Zero-point energy of ⁴⁰Ar¹⁹F⁺ from local energies

The ¹Σ⁺ state of ⁴⁰Ar¹⁹F⁺, not rotating, is modelled in cm⁻¹ on the whole line by

H = −6.336 d²/dx² + V, V = 19690y² + 900y³ + 400y⁴, y = 1 − e⁻ˣ < 1.

Here x = 2.2(r − 1.631) for a bond length r in Å, and the reduced mass 12.877 u gives the kinetic coefficient K = 6.336. V was fitted to CCSD(T)/def2-TZVPP energies from 1.42 to 1.97 Å (rms error 8 cm⁻¹ about its unrounded minimum) and made to keep a single well outside that range; the rounded numbers define H.

Enclose the lowest eigenvalue E₀, and test the spectroscopic formulas for ⁴⁰Ar¹⁹F⁺ against it. All claims are about this model, not about experiment.

Bounds, including any figure marked "at least", are rounded outwards (lower ones down, upper ones up). Slacks and percentages come from the printed numbers.

Expanding, V = 19690(x² − 0.9543x³ + 0.5351x⁴ + …). Perturbation theory then gives levels Y₀₀ + ωₑ(v + ½) − ωₑxₑ(v + ½)², with ωₑ = 2√(6.336·19690) = 706.415855, ωₑxₑ = 5.733334 and Dunham's constant Y₀₀ = 0.009171.

A Morse curve D(y − η)² has levels (2v + 1)√(KD)(1 − η) − K(v + ½)². With D = 19198 and η = −0.00043, V minus that curve is about −0.00355 − 16.51y + 492y² + 900y³ + 400y⁴, which is at least −0.14 (lowest at y = 0.016). So

E₀ ≥ √(6.336·19198)·1.00043 − 6.336/4 − 0.14 ≥ 347.1.

For A = d/dx + W(y), H = K A†A + U with U = V − KW² + K(1 − y)dW/dy, so E₀ ≥ min U. A linear W repeats the Morse comparison. A term wy² in W would cancel the 900y³ at w ≈ 1.27, and keeps U bounded below for |w| < √(400/6.336) = 7.95. Take

W = −0.47716 + 55.744y + 1.272y²,
U ≈ 351.7514 − 0.01512y − 6.873y² + 1.475y³ + 389.7y⁴.

U has minima 351.7213 at y = −0.095 and 351.7209 at y = 0.093, so E₀ ≥ 351.720. That removes 99% of the Morse bound's slack. It is still 0.063 under the best upper bound below, 351.783338. In an uncertified grid solution the discarded K⟨A†A⟩ accounts for 3.2×10⁻⁵ cm⁻¹, and the rest is the mean of U above the bound.

From above, take φ = exp(−55.33x − 55.8e⁻ˣ). Integrating by parts, 111.6⟨yⁿ⁺¹⟩ = (0.94 − n)⟨yⁿ⟩ + n⟨yⁿ⁻¹⟩, so ⟨y⟩ = 0.008423, ⟨y²⟩ = 0.0089560450, ⟨y³⟩ = 6.588×10⁻⁵ and ⟨y⁴⟩ = 0.0002395. The kinetic energy is 6.336·55.33/2, and

E₀ ≤ ⟨H⟩ ≈ 175.28544 + 176.34453 + 0.05929 + 0.09582, at most 351.7851.

The local energy Hφ/φ ≈ 352.15 − 21.21y − 38.02y² + 900y³ + 400y⁴ has variance σ² = 3.6462. Also V ≥ 19200(y + 0.001)² − 1, which puts E₁ above 1032. Temple's inequality, E₀ ≥ ⟨H⟩ − σ²/(E₁ − ⟨H⟩), then lowers ⟨H⟩ by 3.6462/(1032 − 351.7851) ≈ 0.00536, to E₀ ≥ 351.7797.

Now multiply φ by a polynomial F(y). Any positive ψ gives Barta's bound E₀ ≥ min Hψ/ψ, which is the factorization with W = −ψ′/ψ; a linear program chooses F for it. Temple's bound uses the F of lowest energy (Ritz's). Each slack is the distance below 351.783338, relative to the anharmonic shift |E₀ − ωₑ/2| = 1.42.

degree ≤ | Barta | slack | Temple | slack | Ritz (upper) | time
0 | −802.9 | 81300% | 351.7797 | 0.26% | 351.7851 | 300 ms
2 | 349.1 | 189% | 351.7803 | 0.21% | 351.7849 | 400 ms
4 | 351.58 | 14% | 351.783325 | 0.00092% | 351.783341 | 500 ms
6 | 351.7768 | 0.46% | 351.783337 | 7.0×10⁻⁵% | 351.783338 | 700 ms
8 | 351.78296 | 0.027% | 351.783337 | 7.0×10⁻⁵% | 351.783338 | 1.2 s

Barta's certificate for degree ≤ 6 is F = 1 + 0.007355y + 0.02956y² − 0.4021y³ − 0.444y⁴ − 0.312y⁵ + 0.122y⁶. Its local energy dips to 351.77683 at y = −0.200, 351.77683 at y = −0.023 and 351.77684 at y = 0.136, while φ has an rms width of 0.094 in y. Sturm's theorem shows that neither F nor (H − 351.7768)(Fφ)/φ has a root with y ≤ 1.

Barta's bound passes Temple's for φ alone at degree 8. For ⁴⁰Ar¹⁹F⁺ the best enclosure is 351.783337 ≤ E₀ ≤ 351.783338 cm⁻¹. Hence ωₑ/2 = 353.21 is too high by at least 1.4, ωₑ/2 − ωₑxₑ/4 = 351.77459 is too low by at least 0.0087 and ωₑ/2 − ωₑxₑ/4 + Y₀₀ = 351.783765 is too high by at least 0.00042.

Gaps and ratios use the printed bounds unless stated. Intermediate decimals and uncertified values are each rounded from full precision. The final lower bound is the table's at degree 6, and the worked certificates are lower rungs.